Weighted clusters for the spin-1/2 Heisenberg model on a six-coordinated tetragonal net, J = (1, 1, 1)

Spins 1/2 sit on an infinite six-coordinated tetragonal net. Its 3D cell has four sites (A1 to A4), and A4(0,0,−1) is A4 shifted by (0,0,−1) cells. Each cell's twelve bonds form three symmetry classes:
class 1, J₁ = 1: A1–A2, A1–A4(0,0,−1), A2–A3, A3–A4 (making chains)
class 2, J₂ = 1: A1–A1(0,0,1), A2–A2(0,0,1), A3–A3(0,0,1), A4–A4(0,0,1) (making chains)
class 3, J₃ = 1: A1–A2(0,1,1), A1–A4(−1,0,−1), A2–A3(−1,0,1), A3–A4(0,−1,0) (making chains)
H = Σ J Sᵢ·Sⱼ counts each bond once, with ħ = 1. Bound the ground-state energy per site, e.

Bounds are rounded outwards (lower ones down, upper ones up), and a tiny safety margin can shift even round values. Unless stated otherwise, gaps and percentages come from the printed numbers.

Let c₁, c₂, c₃ be the means of ⟨S·S⟩ over each class. Then e = c₁ + c₂ + c₃. Adding angular momenta shows 2c₁ + 2c₂ + 2c₃ ≥ −2 on a six-arm star (A1, A2, A1(0,0,1), A1(0,0,−1), A4(0,0,−1), A2(0,1,1), A4(−1,0,−1)). Multiplying by 0.5 gives e ≥ −1.0000.

Any state bounds e from above. These repeat a unit along the given cell vectors, perhaps with commuting or disjoint gates on top, so that interval arithmetic can evaluate them on the infinite lattice.
optimized unit | repeated by | e ≤
16 unentangled spins | (1,1,0) (1,−1,0) (0,0,2) | −0.6035
16 spins with 48 commuting gates exp(−iθSᶻSᶻ), one a bond, in local axes | (1,1,0) (1,−1,0) (0,0,2) | −0.7382
one 16-site cluster | (1,1,0) (1,−1,−1) (0,0,2) | −0.6872
one 16-site cluster joined by four 4-site gates | (1,1,0) (1,−1,0) (0,0,2) | −0.7271

For Anderson's cluster bound, spread one cell's total couplings, 4 for c₁, 4 for c₂ and 4 for c₃, over the matching terms in a cluster, to make an operator W. Averaged over its symmetry copies, ⟨W⟩ = 4e in the ground state, so e ≥ λ/4 for its lowest eigenvalue λ. The weights can be tuned, and other terms added with weights that cancel over equivalent places, since neither changes that average. These are four of 34 clusters tried with tuned weights, each the best trade-off of bound and simplicity in its size range, except III, picked as a weaker contrast:
I, a square with four of its 16 neighbours: A1, A2, A2(0,0,1), A1(0,0,1), A3, A4, A4(−1,0,0), A3(−1,0,1)
II, a class-2 bond with eight of its ten neighbours: A1, A1(0,0,1), A2, A4, A2(0,0,1), A4(0,0,−1), A4(−1,0,0), A2(0,1,1), A4(−1,0,−1), A2(0,1,2)
III, a square with six of its 16 neighbours and two further sites: A1, A1(0,0,1), A4(−1,0,0), A4(−1,0,−1), A2, A3(−1,0,0), A2(0,0,1), A3(−1,0,−1), A1(0,0,−1), A4(−1,0,1), A2(0,0,−1), A3(−1,0,1)
IV, a class-2 bond with its ten neighbours and one further site: A1, A1(0,0,1), A2, A4, A3, A2(0,0,1), A4(0,0,−1), A4(−1,0,0), A2(0,1,1), A4(−1,0,−1), A2(0,1,2), A1(0,0,−1), A1(0,0,2)

The table has certified lower bounds on e, with the number of free weights in brackets. The gap is from a row's best bound to the best trial state's energy, relative to that energy's magnitude, 0.7382.
cluster | sites | bonds by class | equal weights | tuned weights | added pair terms | added four-site terms | gap | seconds
I | 8 | 5+2+2 | −1.2134 | −1.1329 (2) | −1.1170 (5) | −1.1151 (11) | 51% | 0.2
II | 10 | 4+5+4 | −1.1790 | −1.0801 (4) | −1.0323 (7) | −1.0321 (13) | 40% | 0.3
III | 12 | 6+8+4 | −1.1574 | −1.1194 (2) | −1.1091 (6) | −1.1088 (54) | 50% | 2
IV | 13 | 6+7+4 | −1.0410 | −0.9646 (6) | −0.9318 (16) | not run | 26% | 2
On IV, tuned weights close 25% of the gap from −1.0410 and added pair terms 11%. The 10 sites of II beat the 12 of III by 0.0767.

Number the sites of IV from 1 to 13. Each row's terms share its weight evenly.
for | terms | equal weight | mean in a ground state of that W | tuned weight
c₁ | 1–3, 2–4 | 4/3 | −0.171 | 1.9
c₁ | 1–7, 2–6 | 4/3 | −0.215 | 1.3
c₁ | 3–5, 4–5 | 4/3 | −0.326 | 0.8
c₂ | 1–2 | 4/7 | −0.244 | 1.8
c₂ | 1–12, 2–13 | 8/7 | −0.326 | 1.7
c₂ | 3–6, 4–7 | 8/7 | −0.525 | 0.4
c₂ | 8–10, 9–11 | 8/7 | −0.491 | 0.1
c₃ | 1–9, 2–8 | 2 | −0.385 | 2
c₃ | 1–10, 2–11 | 2 | −0.385 | 2
Equal weights let c₂ be −0.525 on 3–6 but −0.244 on the equivalent 1–2. Tuning gives these two terms the weights 0.20 and 1.8, and both means become −0.325 in a mixture of the tuned W's lowest states. For total Sᶻ = 1/2, 3/2, 5/2, 7/2, 9/2, W's lowest levels are −3.8587, −3.7687, −3.6097, −3.3563, −2.8706, and no other sector goes below the least of them. With these rounded weights, interval Cholesky factorization proves W ≥ −3.8587, so e ≥ −0.9647. The table's −0.9646 comes from a separate certificate, with the weights tuned to seven decimals.

That optimum still tells apart operators that the lattice makes equivalent. Added terms equalize the sets (a) and (b) in turn, each the best of up to four tried, using four of the ten further free weights.
set | added terms | mean just before its turn | weight
(a) | S·S on 1–4, 2–3 | 0.159 | 0.3
(a) | S·S on 5–6, 5–7 | −0.001 | −0.7
(a) | S·S on 6–13, 7–12 | 0.235 | 0.4
(b) | S·S on 1–5, 2–5 | 0.022 | −0.1
(b) | S·S on 3–4 | −0.059 | −0.3
(b) | S·S on 3–7, 4–6 | 0.050 | 0.4
The nine earlier weights are now 2, 2, 0, 2, 2, −0.1, 0.1, 2, 2. With this rounding, W ≥ −3.7325, so e ≥ −0.9332, a gain of 0.0315. With unrounded weights, the two steps bring 87% and 13% of the gain. The table's −0.9318 comes from a separate certificate, with all 16 free weights tuned to seven decimals.

The best lower bound is the table's entry for IV with added pair terms, whose certificate isn't printed. So −0.9318 ≤ e ≤ −0.7382, which is 0.1347 to 0.3283 below the unentangled state's −0.6035. Diagonalizing 20 sites with periods (1,0,1) (0,1,3) (0,1,−2) gives an uncertified −0.7381, which the upper bound rules out for the infinite lattice.
uncertified mean | optimum of cluster IV | best trial state | difference × coefficient in e
c₁ | −0.2538 | −0.2136 | 0.0402
c₂ | −0.3363 | −0.3109 | 0.0254
c₃ | −0.3416 | −0.2136 | 0.1280
The last column adds up to 0.1936, which is cluster IV's gap.

Retuning cluster IV, without added terms, at other values of J₂ gives these bounds, beside its uncertified means:
J₂ | e ≥ | c₁ | c₂ | c₃
0.25 | −0.7661 | −0.32 | −0.17 | −0.40
0.5 | −0.8200 | −0.30 | −0.25 | −0.39
0.75 | −0.8876 | −0.29 | −0.29 | −0.38
1.25 | −1.0506 | −0.26 | −0.36 | −0.34
1.5 | −1.1440 | −0.25 | −0.39 | −0.32
2 | −1.3450 | −0.23 | −0.42 | −0.28
Used as a trial state at another J₂, the original ground state has energy e + (c₂)(J₂ − 1), which can't be below that row's bound. Since e ≤ −0.7382, J₂ = 2 gives c₂ ≥ (−1.3450 + 0.7382)/1 ≥ −0.607 and J₂ = 0.25 gives c₂ ≤ (−0.7661 + 0.7382)/(−0.75) ≤ 0.038.